Casimir bounds for V₈ as a pair of butterflies linked at the wing tips

All 8 sites are V⁴⁺ (s = 1/2). H = Σ J Sᵢ·Sⱼ over 12 bonds (model values, cm⁻¹):
J = 120 on 1–2, 5–6
J = 100 on 3–7, 4–8
J = 60 on 1–3, 1–4, 2–3, 2–4, 5–7, 5–8, 6–7, 6–8
Bound E₀, the lowest of its 256 energies, by splitting H into solvable pieces.

Bounds are rounded outwards (lower ones down, upper ones up). Gaps come from the printed bounds.

If H is a sum of pieces, E₀ is at least the sum of their lowest eigenvalues. S(A) sums the spins on the sites A, so S(A)² = Σ s(s+1) + 2Σ Sᵢ·Sⱼ. Two such spins of sizes a and b, coupled to c (written a ⊗ b → c), have S(A)·S(B) = [c(c+1) − a(a+1) − b(b+1)]/2. Images are under the 16 symmetries generated by (5 6), (3 4)(7 8), (1 2) and (1 5)(2 6)(3 7)(4 8).

Minimizing each bond, E₀ ≥ −2×120×(1/2)×(1/2 + 1) − 8×60×(1/2)×(1/2 + 1) − 2×100×(1/2)×(1/2 + 1) = −690. That would need S₁·S(2,3,4) = −3×0.75 = −2.25, below its minimum −1.25.

A star is a site with some of its neighbours. A linear program shares the couplings among stars:
  60 S₁·S(2,3,4) ≥ −60×(1/2)×(3/2 + 1) = −75; likewise S₂·S(1,3,4), S₅·S(6,7,8) and S₆·S(5,7,8)
  100 S₃·S₇ ≥ −100×(1/2)×(1/2 + 1) = −75; likewise S₄·S₈
Pairs in several pieces get their full J: 2×60 = 120 on 1–2 (and pairs equivalent by symmetry). So E₀ ≥ −4×75 − 2×75 = −450. No weights do better: ⟨Sᵢ·Sⱼ⟩ = −0.75 on 1–2, 3–7, 4–8, 5–6; −0.25 on 1–3, 1–4, 2–3, 2–4, 5–7, 5–8, 6–7, 6–8 obeys all such inequalities at this energy. But it makes S(1,2,3)² = 2.25 + 2×(−0.75 − 2×0.25) = −0.25, below its minimum 0.75.

Adding triangles:
  30 S(1,2,3)² ≥ 30×(1/2)×(3/2) = 22.5; likewise S(1,2,4)², S(5,6,7)² and S(5,6,8)²
  100 S₃·S₇ ≥ −100×(1/2)×(1/2 + 1) = −75; likewise S₄·S₈
Pairs in several pieces get their full J: 2×60 = 120 on 1–2 (and pairs equivalent by symmetry). Subtract the squares' s(s+1) terms, 360×0.75 = 270. So E₀ ≥ 4×22.5 − 2×75 − 270 = −330.

Any state's mean energy bounds E₀ from above. A collinear state with 3, 4, 5 down frustrates 1–2, 6–7, 6–8 and gives −30 − 2×25 − 6×15 + 2×15 + 30 = −110. In a coupled state Sᵢ acts as gᵢS(A) (projection theorem), with g = 1 at first. Joining A to B adds the energy K times the product S(A)·S(B), where K = Σ J gᵢgⱼ over the bonds between them:
  S₃ with S₇, 1/2 ⊗ 1/2 → 0: product (0 − 0.75 − 0.75)/2 = −0.75, K = 100, energy −75.
  S₅ with S₆, 1/2 ⊗ 1/2 → 0: product (0 − 0.75 − 0.75)/2 = −0.75, K = 120, energy −90.
  S₄ with S₈, 1/2 ⊗ 1/2 → 0: product (0 − 0.75 − 0.75)/2 = −0.75, K = 100, energy −75.
  S₁ with S₂, 1/2 ⊗ 1/2 → 0: product (0 − 0.75 − 0.75)/2 = −0.75, K = 120, energy −90.
So E₀ ≤ −2×75 − 2×90 = −330, with S = 0.

method | certified E₀ | relative gap to −330.00
12 bonds | ≥ −690.00 | 109%
+ 32 stars | ≥ −450.00 | 36%
+ 4 triangles | ≥ −330.00 | 0
SDP, ⟨O†O⟩ ≥ 0 for O linear in the spins (7 moments, <0.1 s) | ≥ −420.01 | 27%
SDP, O quadratic (38 moments, <0.1 s) | ≥ −330.001 | <0.001%
collinear | ≤ −110.00 | 67%
coupled | ≤ −330.00 | 0

The bounds meet: E₀ = −330 cm⁻¹ exactly, and the coupled state minimizes every piece of the last split at once.